The best order of 6 unequal screened charges in a linear harmonic trap

6 classical particles move on the x axis: 2 of kind A (charge q = 1, trap energy 0.5x²), 2 of kind B (charge q = 4, trap energy 2x²) and 2 of kind C (charge q = 6, trap energy 3x²). A pair at distance r adds qq′ exp(−r)/r. Find the order in the ground state, and enclose its energy E₀.

Bounds, including the cost of other orders, are rounded outwards (lower ones down, upper ones up), and the closest rival's energy down and its slack up. Percentages come from the printed bounds.

Clusters first. Write each trap energy as kx²/2. The k total 22, so Lagrange's identity bounds the trap energy below by Σ_pairs kk′r²/44, and each pair can be minimized alone.
pair | number | energy | best r | minimum
AA | 1 | (1/44)r² + exp(−r)/r | 2.051 | 0.1583
AB | 4 | (1/11)r² + 4 exp(−r)/r | 2.051 | 0.6332
AC | 4 | (3/22)r² + 6 exp(−r)/r | 2.051 | 0.9499
BB | 1 | (4/11)r² + 16 exp(−r)/r | 2.051 | 2.5329
BC | 4 | (6/11)r² + 24 exp(−r)/r | 2.051 | 3.7994
CC | 1 | (9/11)r² + 36 exp(−r)/r | 2.051 | 5.6991
So E₀ ≥ 29.92. The sum of a triple's three such pair energies has the minimum (certified as below) ABA 1.619 (×2), ACA 2.262 (×2), ABB 4.457 (×2), ACB 6.102 (×8), ACC 8.608 (×2), BCB 12.671 (×2), BCC 16.865 (×2). Each pair lies in 4 triples, and dividing the total by 4 gives E₀ ≥ 35.44. The 15 clusters of 4, divided by 6, give 40.51. The 6 clusters of 5, divided by 4, give 45.05.

In a fixed order each pair energy is convex in x′ − x, so it lies above its tangent at trial positions, a constant force qq′ e⁻ʳ(1 + r)/r². The particles then decouple. With G the net force on one from the others, minimizing kx²/2 − Gx gives E ≥ E_trial − Σ (kx − G)²/(2k) for that whole order. Take ABCCBA at −3, −1.94, −0.66, 0.66, 1.94, 3. For each later particle, a row gives the distance, the pair energy and the force on that particle.
A₁ | 1.06, 1.30738, 2.5408 | 2.34, 0.246994, 0.3525 | 3.66, 0.042184, 0.0537 | 4.94, 0.005793, 0.007 | 6, 0.000413, 0.0005
B₂ | 1.28, 5.213199, 9.286 | 2.6, 0.685602, 0.9493 | 3.88, 0.085158, 0.1071 | 4.94, 0.005793, 0.007
C₃ | 1.32, 7.285508, 12.8048 | 2.6, 0.685602, 0.9493 | 3.66, 0.042184, 0.0537
C₄ | 1.28, 5.213199, 9.286 | 2.34, 0.246994, 0.3525
B₅ | 1.06, 1.30738, 2.5408
particle | G | kx | slack
A₁ | −2.9545 | −3 | 0.00104
B₂ | −7.8086 | −7.76 | 0.000295
C₃ | −4.1693 | −3.96 | 0.00365
C₄ | 4.1693 | 3.96 | 0.00365
B₅ | 7.8086 | 7.76 | 0.000295
A₆ | 2.9545 | 3 | 0.00104
The rows' pair energies sum to 1.602764 + 5.989752 + 8.013294 + 5.460193 + 1.30738, and the trap adds 26.668000. The minimum for ABCCBA is therefore in [49.0314, 49.0414].

trial for ABCCBA | lower | upper | gap/E₀
equal spacing 1.2 from −3, matched to the equilibrium | 44.6 | 49.8 | 11%
equilibrium rounded to 0.1 | 45.6 | 49.3 | 7.5%
equilibrium rounded to 0.01 | 49.0314 | 49.0414 | 0.020%
equilibrium rounded to 0.001 | 49.04027 | 49.04045 | 0.00037%
Measured from the final upper bound, the cluster bounds leave 39%, 28%, 17% and 8.1%.

The closest rival, AABCCB, taken at −3.17, −2.52, −1.63, −0.4, 0.93, 2.27, has the unbalanced forces −0.006, 0.06, −0.094, 0.028, −0.119, 0.082, so it can't go below its energy less its slack, 49.646 − 0.006 = 49.64. Certifying all 48 orders (up to reflection) at their equilibria, in interval arithmetic, took 0.08 s. The table has the lowest 14 and the highest two.
rank | order | spacings | E, at least
1 | ABCCBA | 1.05, 1.28, 1.33, 1.28, 1.05 | 49.04042
2 | AABCCB | 0.65, 0.89, 1.23, 1.33, 1.34 | 49.646
3 | ABBCCA | 1.04, 1.12, 1.17, 1.38, 1.22 | 49.820
4 | ABCBCA | 1.05, 1.27, 1.17, 1.22, 1.22 | 49.917
5 | AACCBB | 0.67, 1.04, 1.35, 1.19, 1.18 | 49.937
6 | ABCCAB | 1.05, 1.28, 1.32, 0.89, 0.82 | 50.08
7 | AACBCB | 0.66, 1.04, 1.19, 1.17, 1.34 | 50.23
8 | ABACCB | 1.04, 0.77, 0.86, 1.32, 1.34 | 50.28
9 | ABCACB | 1.05, 1.27, 0.83, 0.83, 1.33 | 50.53
10 | AABCBC | 0.65, 0.88, 1.23, 1.17, 1.25 | 50.84
11 | ACBBCA | 1.22, 1.21, 1.02, 1.21, 1.22 | 50.86
12 | AABBCC | 0.65, 0.88, 1.07, 1.16, 1.42 | 50.94
13 | ACCBAB | 1.22, 1.38, 1.17, 0.75, 0.80 | 50.95
14 | ACBCAB | 1.22, 1.22, 1.16, 0.89, 0.81 | 50.96
47 | CAABBC | 0.84, 0.42, 0.67, 1.00, 1.24 | 54.81
48 | CBAABC | 1.22, 0.65, 0.40, 0.65, 1.22 | 55.30
The first equilibrium's energy is at most 49.04043. So 49.04042 ≤ E₀ ≤ 49.04043, and the ground state is ABCCBA. Any inequivalent order costs at least 0.60 more, about 1.2% of E₀.